The Neumann gap of a polyomino of 18 squares

· A B · · ·
· C D E F G
H I J K L ·
M N O P Q ·
· · R · · ·

With ∂ψ/∂n = 0 on the boundary of these 18 unit squares, the continuum −∇² has λ₁ = 0. Bound λ₂. Does the Payne–Weinberger bound for convex regions survive?

Bounds are rounded outwards (lower ones down, upper ones up). Widths come from the printed bounds.

Let m be the mean of ψ on a square. Over adjacent pairs, Σ(m − m′)² ≤ ∫|∇ψ|², and the variance within the squares is at most ∫|∇ψ|²/π². Adding the variances between and within them gives 1/λ₂ ≤ 1/a + 1/π², where a is the gap of the squares' graph Laplacian.

Dropping AC, CI, EK, FL, MN, NO, OP and PQ leaves a tree. Join every pair of squares by its path. By Cauchy–Schwarz, 18/a is at most the largest total length of the paths through one link.

link | smaller side | sizes | each side's summed distances to it | total length
DJ | ABCDEFG | 7, 11 | 10, 19 | 7×11 + 11×10 + 7×19 = 320
IJ | HIMN | 4, 14 | 4, 28 | 4×14 + 14×4 + 4×28 = 224
JK | KLPQ | 4, 14 | 4, 28 | 4×14 + 14×4 + 4×28 = 224
DE | EFG | 3, 15 | 3, 34 | 3×15 + 15×3 + 3×34 = 192
EF | FG | 2, 16 | 1, 49 | 2×16 + 16×1 + 2×49 = 146
HI | HM | 2, 16 | 1, 43 | 2×16 + 16×1 + 2×43 = 134
KL | LQ | 2, 16 | 1, 43 | 2×16 + 16×1 + 2×43 = 134
BD | AB | 2, 16 | 1, 37 | 2×16 + 16×1 + 2×37 = 122
JO | OR | 2, 16 | 1, 33 | 2×16 + 16×1 + 2×33 = 114
FG | G | 1, 17 | 0, 65 | 17 + 65 = 82
HM | M | 1, 17 | 0, 59 | 17 + 59 = 76
LQ | Q | 1, 17 | 0, 59 | 17 + 59 = 76
AB | A | 1, 17 | 0, 53 | 17 + 53 = 70
OR | R | 1, 17 | 0, 49 | 17 + 49 = 66
IN | N | 1, 17 | 0, 45 | 17 + 45 = 62
KP | P | 1, 17 | 0, 45 | 17 + 45 = 62
CD | C | 1, 17 | 0, 39 | 17 + 39 = 56

So a ≥ 9/160 and λ₂ ≥ 0.0559. The full Laplacian has the diagonal (2, 2, 3, 4, 3, 3, 1, 2, 4, 4, 4, 3, 2, 3, 4, 3, 2, 1). With 0.323 taken off it, the pivots are 1.68, 1.08, 1.75, 1.38, 1.95, 2.16, 0.215, 1.68, 1.57, −0.229, 27.8, 3.20, 1.01, 1.24, 3.15, 2.27, 0.099, 0.0089. Only J's is negative, so a > 0.323 and λ₂ ≥ 0.312. From above, try a bilinear ψ with these corner values:

  ·  −8  −6  −5   ·   ·   ·
  ·  −8  −6   0  12  21  24
−15 −11  −6   2  11  18  24
−15 −13  −7   2  10  13   ·
−16 −13  −6  −1   9  12   ·
  ·   ·  −4  −5   ·   ·   ·

Summed from A to R, ∫|∇ψ|² = (24 + 136 + 96 + 304 + 672 + 412 + 144 + 64 + 196 + 436 + 436 + 220 + 40 + 256 + 316 + 514 + 60 + 66)/6 = 732, ∫ψ² = (1776 + 712 + 2208 + 376 + 1740 + 8854 + 17100 + 6592 + 3178 + 400 + 1624 + 6190 + 7330 + 3550 + 478 + 1156 + 4386 + 600)/36 = 11375/6 and ∫ψ = 5/4. Without its mean, ψ gives λ₂ ≤ 0.387. On triangles of diameter h, Crouzeix–Raviart elements with Liu's correction, and conforming linear ones, give these lower and upper bounds:

h | edges | lower | upper | width/upper | time
1 | 119 | 0.335 | 0.386 | 13% | 7 ms
1/2 | 454 | 0.350 | 0.369 | 5.1% | 10 ms
1/4 | 1772 | 0.3557 | 0.3626 | 1.9% | 30 ms
1/8 | 7000 | 0.3577 | 0.3604 | 0.75% | 0.2 s (also bounding λ₃ to λ₆)

The farthest corners are 6 apart across and 3 in height. For a convex region, Payne and Weinberger would give λ₂ ≥ π²/45 = 0.219. Here it happens to hold, since λ₂ ≥ 0.3577.